Bottom of the lowest band, from local energies, in a hexagonal lattice with space group P6₃/mcm

A particle in the infinite continuum has H = −∇² + V, where

V = −C₁ − C₂
C₁ = cos x + cos y + cos(x − y)
C₂ = [sin(2x − y) − sin(x − 2y) − sin(x + y)] sin z

The coordinates are the phases bᵢ·r of the cell's reciprocal basis, so ∇² = ∂x² + ∂x∂y + ∂y² + 0.5∂z², with energies in units of ħ²b₁²/2m. Reciprocal vectors G = (h, j, l) have integer entries, and |G|² = h² + hj + j² + 0.5l². Bound the least energy E₀, which is measured from V's mean.

Bounds are rounded outwards (lower ones down, upper ones up). Percentages come from the printed numbers.

Term by term V ≥ −(1×3 + 1×3) = −6, and subdividing the cell proves V ≥ v = −3.01. To improve on E₀ ≥ −3.01, write H = (∇ + ∇S)†·(∇ + ∇S) + ε, with S real and periodic. Here ε = V + ∇²S − |∇S|² is the local energy of exp(−S). The first term is nonnegative and annihilates exp(−S), so min ε ≤ E₀ ≤ max ε (Barta).

Build S from C₁ and C₂. Each symmetrized wave C below has −∇²C = tC, so its coefficient in ∇Cᵢ·∇Cⱼ is that in CᵢCⱼ times (tᵢ + tⱼ − t)/2.

wave | t | size at most
C₁ | 1 | 3
C₂ | 3.5 | 3
C₃ = cos 2z | 2 | 1
C₄ = cos(2x − y) + cos(x − 2y) + cos(x + y) | 3 | 3
C₅ = cos 2x + cos 2y + cos(2x − 2y) | 4 | 3
C₆ = [cos(2x − y) + cos(x − 2y) + cos(x + y)] cos 2z | 5 | 3
C₇ = [sin(3x − 2y) + sin(3x − y) − sin(2x − 3y) − sin(2x + y) − sin(x − 3y) − sin(x + 2y)] sin z | 7.5 | 6
C₈ = cos 3x + cos 3y + cos(3x − 3y) | 9 | 3
C₉ = [cos 3x + cos 3y + cos(3x − 3y)] cos 2z | 11 | 3
C₁₀ = cos(4x − 2y) + cos(2x − 4y) + cos(2x + 2y) | 12 | 3
C₁₁ = [cos(4x − 2y) + cos(2x − 4y) + cos(2x + 2y)] cos 2z | 14 | 3

C₁² = 3/2 + C₁ + C₄ + (1/2) C₅, so |∇C₁|² = 3/2 + (1/2) C₁ − (1/2) C₄ − (1/2) C₅
C₁C₂ = (1/2) C₇, so ∇C₁·∇C₂ = −(3/4) C₇
C₂² = 3/4 − (3/4) C₃ − (1/2) C₄ + (1/2) C₆ + (1/2) C₈ − (1/2) C₉ − (1/4) C₁₀ + (1/4) C₁₁, so |∇C₂|² = 21/8 − (15/8) C₃ − C₄ + (1/2) C₆ − (1/2) C₈ + C₉ + (5/8) C₁₀ − (7/8) C₁₁

For S = s₁C₁ + s₂C₂, ε has mean −1.5 s₁² − 2.625 s₂², and its terms include C₁ times −1 − s₁ − 0.5 s₁² and C₂ times −1 − 3.5 s₂.

The coefficients −1 and −2/7 would make ∇²S cancel V. Tuned for a term-by-term estimate, S = −0.039 C₁ − 0.28 C₂ gives
ε = −0.2080815 − 0.9617605 C₁ − 0.02 C₂ + 0.147 C₃ + 0.0791605 C₄ + 0.0007605 C₅ − 0.0392 C₆ + 0.01638 C₇ + 0.0392 C₈ − 0.0784 C₉ − 0.049 C₁₀ + 0.0686 C₁₁.
The waves add up to at most 4.254 in size, so E₀ ≥ −4.47, which is no better than v.

Tuned for the true minimum, S = −0.46 C₁ − 0.16 C₂ gives
ε = −0.3846 − 0.6458 C₁ − 0.44 C₂ + 0.048 C₃ + 0.1314 C₄ + 0.1058 C₅ − 0.0128 C₆ + 0.1104 C₇ + 0.0128 C₈ − 0.0256 C₉ − 0.016 C₁₀ + 0.0224 C₁₁.
At (0, π/2, 3π/2), ε ≈ −1.69, and subdivision proves −1.70 ≤ ε ≤ 1.3 everywhere.

Since min ε is concave in S, it can be maximized numerically, and then proved by subdivision. The listed waves join S in order of their terms' sizes in the last ε above. The shortfall is measured from the upper end of −1.4651 ≤ E₀ ≤ −1.4650, which Ritz's method and a Schur complement give in 688 fully symmetric functions (the ground state is positive, so it has that symmetry).

waves in S | rounded coefficients of C₁, C₂ | E₀ ≥ | relative shortfall | time
C₁ and C₂ | −0.46, −0.16 | −1.699 | 16% | 0.7 s
+ C₄, C₇ | −0.56, −0.18 | −1.629 | 11% | 0.5 s
+ C₅, C₉, C₁₁ | −0.62, −0.20 | −1.570 | 7.2% | 0.7 s
+ C₃, C₆, C₈, C₁₀ | −0.66, −0.21 | −1.515 | 3.4% | 0.9 s
+ 11 more from the previous row's ε | −0.80, −0.24 | −1.480 | 1.0% | 1.4 s

Add one wave to C₁ and C₂ and optimize again, for six of the nine others. C₃ with a rounded coefficient of 0.024 gives E₀ ≥ −1.661 (removing 16% of the shortfall), C₄ with 0.036 gives −1.655 (19%), C₅ with 0.011 gives −1.688 (4.7%), C₇ with 0.0024 gives −1.682 (7.3%) and C₁₁ with −0.0011 gives −1.684 (6.4%). C₉ removes little or nothing.

Second-order perturbation theory gives −1²×(3/2)/1 − 1²×(3/4)/3.5 ≈ −1.714, which is provably too low, by about 17% of |E₀|.